Intermediate Hamiltonians for a harmonic trap with a Gaussian dimple

In the continuum in three dimensions, H = −½∇² + V(r) (ħ = 1, unit mass), with V(r) = r²/2 − e^(−0.5r²). Bound the lowest level E with ℓ = 2 and with ℓ = 3, by splitting off a solvable harmonic Hamiltonian H₀ and projecting the rest on N functions. Errors, in brackets, are relative to the kinetic energy.

Bounds are rounded outwards (lower ones down, upper ones up). Errors come from the printed numbers.

Write H = H₀ + W with W > 0. By Cauchy–Schwarz, W ≥ Σ|i⟩(B⁻¹)ᵢⱼ⟨j| for any N functions, where Bᵢⱼ = ⟨i|1/W|j⟩. Bazley takes H₀'s lowest eigenstates, so the levels are bounded below by those of an N×N matrix, but capped at the first level of H₀ that is left out. Ritz's upper bound uses ⟨i|W|j⟩ in place of B⁻¹. Integrals and eigenvalues are enclosed in interval arithmetic, and errors are measured from the middle of a validated node count's interval. The tables give that matrix's lowest eigenvalue, the cap, and the resulting bounds.

For ℓ = 2, 3.24474727 < E < 3.24474728, with a kinetic energy near 1.90, and the next level is between 5.295261 and 5.295262, with a kinetic energy near 2.84. The base potential 0.5r² − 1.25 leaves W = 1.25 − e^(−0.5r²). H₀'s levels begin 9/4, 4.25 and 6.25, and its first two reduced radial functions are r³e^(−r²/2) and (1 − 2r²/7)r³e^(−r²/2). In the first, ⟨1/W⟩ ≈ 1.030634, whose inverse 0.970277 replaces ⟨W⟩ = 5/4 − 8√6/81 ≈ 1.00808. For N = 2, with normalized functions, B ≈ [[1.030634, 0.1759913], [0.1759913, 1.029323]] and B⁻¹ ≈ [[0.999457, −0.170885], [−0.170885, 1.00073]].
N | matrix's lowest | cap | lower | Ritz | lower, next level
1 | 3.2203 | 4.25 | 3.220 (1.3%) | 3.259 (0.75%) | 4.25 (37%)
2 | 3.23497 | 6.25 | 3.2349 (0.52%) | 3.2470 (0.12%) | 5.265 (1.1%)
3 | 3.24212 | 8.25 | 3.2421 (0.14%) | 3.24514 (0.021%) | 5.279 (0.57%)
4 | 3.244121 | 41/4 | 3.24412 (0.033%) | 3.244817 (0.0037%) | 5.2899 (0.19%)
6 | 3.2447151 | 57/4 | 3.244715 (0.0017%) | 3.2447497 (0.00013%) | 5.29484 (0.015%)

Lowering the base to 0.5r² − 4.2 makes W more nearly constant, but lowers the caps. In its lowest state, ⟨1/W⟩ ≈ 0.253152, whose inverse 3.95020 replaces ⟨W⟩ = 4.2 − 8√6/81 ≈ 3.95808. For N = 2, with normalized functions, B ≈ [[0.25315194, 0.0098385261], [0.0098385261, 0.25108324]] and B⁻¹ ≈ [[3.9562217, −0.15502186], [−0.15502186, 3.9888174]].
N | matrix's lowest | cap | lower | Ritz | lower, next level
1 | 3.25020 | 1.3 | 1.30 (102%) | 3.259 (0.75%) | 1.30 (141%)
2 | 3.244466 | 3.3 | 3.24446 (0.015%) | 3.2470 (0.12%) | 3.30 (70%)
3 | 3.244494 | 5.3 | 3.24449 (0.014%) | 3.24514 (0.021%) | 5.29474 (0.018%)
4 | 3.2446662 | 7.3 | 3.244666 (0.0043%) | 3.244817 (0.0037%) | 5.29474 (0.018%)
6 | 3.24474204 | 11.3 | 3.2447420 (0.00028%) | 3.2447497 (0.00013%) | 5.295199 (0.0022%)
The cap sets the lower bound on E at N = 1.
The lowered base gives the better lower bound on E at N = 2, 3, 4 and 6.

For ℓ = 3, 4.33075524 < E < 4.33075525, with a kinetic energy near 2.38, and the next level is between 6.344546 and 6.344547, with a kinetic energy near 3.34. With the base 0.5r² − 1.25, H₀'s levels begin 3.25, 5.25 and 7.25, and its first two reduced radial functions are r⁴e^(−r²/2) and (1 − 2r²/9)r⁴e^(−r²/2). In the first, ⟨1/W⟩ ≈ 0.936562, whose inverse 1.06773 replaces ⟨W⟩ = 5/4 − 16√6/243 ≈ 1.08872. For N = 2, with normalized functions, B ≈ [[0.9365624, 0.1114822], [0.1114822, 0.9497936]] and B⁻¹ ≈ [[1.082864, −0.1271013], [−0.1271013, 1.067779]].
N | matrix's lowest | cap | lower | Ritz | lower, next level
1 | 4.3177 | 5.25 | 4.317 (0.58%) | 4.3388 (0.34%) | 5.25 (33%)
2 | 4.32476 | 7.25 | 4.3247 (0.25%) | 4.3323 (0.065%) | 6.325 (0.59%)
3 | 4.32894 | 9.25 | 4.3289 (0.078%) | 4.33105 (0.012%) | 6.334 (0.32%)
4 | 4.330284 | 45/4 | 4.33028 (0.020%) | 4.330811 (0.0023%) | 6.3406 (0.12%)
6 | 4.3307282 | 61/4 | 4.330728 (0.0011%) | 4.3307574 (0.000091%) | 6.34419 (0.011%)

Lowering the base to 0.5r² − 4.2 makes W more nearly constant, but lowers the caps. In its lowest state, ⟨1/W⟩ ≈ 0.247893, whose inverse 4.03400 replaces ⟨W⟩ = 4.2 − 16√6/243 ≈ 4.03872. For N = 2, with normalized functions, B ≈ [[0.2478930, 0.007172882], [0.007172882, 0.2476565]] and B⁻¹ ≈ [[4.037382, −0.1169348], [−0.1169348, 4.041238]].
N | matrix's lowest | cap | lower | Ritz | lower, next level
1 | 4.33400 | 2.3 | 2.30 (85%) | 4.3388 (0.34%) | 2.30 (121%)
2 | 4.330581 | 4.3 | 4.300 (1.3%) | 4.3323 (0.065%) | 4.30 (61%)
3 | 4.330571 | 6.3 | 4.33057 (0.0078%) | 4.33105 (0.012%) | 6.300 (1.3%)
4 | 4.3306913 | 8.3 | 4.330691 (0.0027%) | 4.330811 (0.0023%) | 6.34414 (0.012%)
6 | 4.33075067 | 12.3 | 4.3307506 (0.00020%) | 4.3307574 (0.000091%) | 6.344492 (0.0016%)
The cap sets the lower bound on E at N = 1 and 2.
The lowered base gives the better lower bound on E at N = 3, 4 and 6.